The ground-state spin of Fe₄Mn₄ as a doubly bridged double cubane

Sites 1, 2, 7, 8 are Fe³⁺ (s = 5/2); sites 3, 4, 5, 6 are Mn³⁺ (s = 2). H = Σ J Sᵢ·Sⱼ over 14 bonds (model values, cm⁻¹):
J = 30 on 1–2, 7–8
J = 20 on 3–4, 5–6
J = 12 on 3–6, 4–5
J = 10 on 1–3, 1–4, 2–3, 2–4, 5–7, 5–8, 6–7, 6–8
Without diagonalizing, which total spin from 0 to 18 has the least energy E(S)? M is the total Sᶻ.

Bounds are rounded outwards (lower ones down, upper ones up). Differences and the percentage come from the printed bounds.

Lieb–Mattis fails on the loop 1–2–3–1, with its 3 antiferromagnetic bonds. A best collinear state turns 2, 3, 5, 7 down and frustrates 1–4, 2–3, 5–7, 6–8, for an energy −1031 + 2×200 = −631 and |M| = 0.

S(A) sums the spins on the sites A, and a ⊗ b → c gives the sizes of two spins and of their sum. In a coupled state Sᵢ acts as gᵢS(A) (projection theorem), with g = 1 at first. Joining A to B adds the energy K times the product S(A)·S(B), where K = Σ J gᵢgⱼ over the bonds between them:
  Align S(3,5) to 4: g = 1/2.
  Align S(4,6) to 4: g = 1/2.
  S₁ with S₂, 5/2 ⊗ 5/2 → 0: product (0 − 8.75 − 8.75)/2 = −8.75, K = 30, energy −262.5.
  S₇ with S₈, 5/2 ⊗ 5/2 → 0: product (0 − 8.75 − 8.75)/2 = −8.75, K = 30, energy −262.5.
  S(3,5) with S(4,6), 4 ⊗ 4 → 0: product (0 − 20 − 20)/2 = −20, K = 2×20×(1/2)×(1/2) + 2×12×(1/2)×(1/2) = 16, energy −320.
So min E ≤ −2×262.5 − 320 = −845, with S = 0. A matrix-product state certifies E(0) ≤ −847.61. Any sector with a lower bound above that is out.

Split H − 22M into solvable pieces, whose minima add up to a lower bound. M′ is a piece's own M:
  20 S₁·S₂ − 12M′ is least at 5/2 ⊗ 5/2 → 0: 20×(−8.75) − 12×0 = −175; likewise S₇·S₈
  2 S₃·S₆ − 2M′ is least at 2 ⊗ 2 → 0: 2×(−6) − 2×0 = −12; likewise S₄·S₅
  5 S(1,2,3,4)² − 10M′ is least at spin 0: 5×0 − 10×0 = 0; likewise S(5,6,7,8)²
  10 S(3,5)·S(4,6) − 10M′ is least at 4 ⊗ 4 → 0: 10×(−20) − 10×0 = −200
Bonds in several pieces get their full J: 20 + 10 = 30 on 1–2; 2×10 = 20 on 3–4; 10 + 2 = 12 on 3–6 (and bonds equivalent by symmetry). The pieces' fields total 12 + 10 = 22 on 1, 2, 7, 8; 2×10 + 2 = 22 on 3, 4, 5, 6. Subtract the squares' s(s+1) terms, 295. The sum is −2×175 − 2×12 − 200 − 295 = −869, so at M = S, E(S) ≥ −869 + 22S. That reaches −847.61 at S ≈ 0.97, and excludes S ≥ 1.

A moment bound minimizes ⟨H⟩ requiring only ⟨O†O⟩ ≥ 0 for spin polynomials O of a given degree (at degree 3, scalars and vectors on connected sites), and that S² acts as S(S+1) in the moments used. Optimality adds two facts about a sector's lowest state: ⟨[H, Sᵢ·Sⱼ×Sₖ]⟩ = 0, and ⟨[O, [H, O]]⟩ ≥ 0 for O = Σ c Sᵢ·Sⱼ. Certified bounds on E(S) (costs are for S = 0):
S | multiplets | degree 1 (7 moments, <0.1 s) ≥ | degree 2 (67, <0.1 s) ≥ | + optimality (67, 0.2 s) ≥ | + degree 3 (278, 0.9 s) ≥ | trial ≤
0 | 1650 | −909.01 | −847.86 | −847.86 | −847.62 | −847.61
1 | 4735 | −898.77 | −832.40 | −832.37 | −831.72 | −831.44
The spins not listed are already excluded.

E(0) is enclosed to 0.01 cm⁻¹ (0.0012% of 847.61). So the ground state has S = 0, as the collinear state suggests. The lowest level of another spin lies between −831.72 + 847.61 = 15.89 and −831.44 + 847.62 = 16.18 cm⁻¹ higher.

Uncertified, symmetrized ⟨Sᵢ·Sⱼ⟩ at S = 0 in the last relaxation (trial state in brackets), for one bond of each symmetry class: −8.75 (−8.75) on 1–2, 0.00 (0.00) on 1–3, −5.29 (−5.29) on 3–4, −4.62 (−4.62) on 3–6.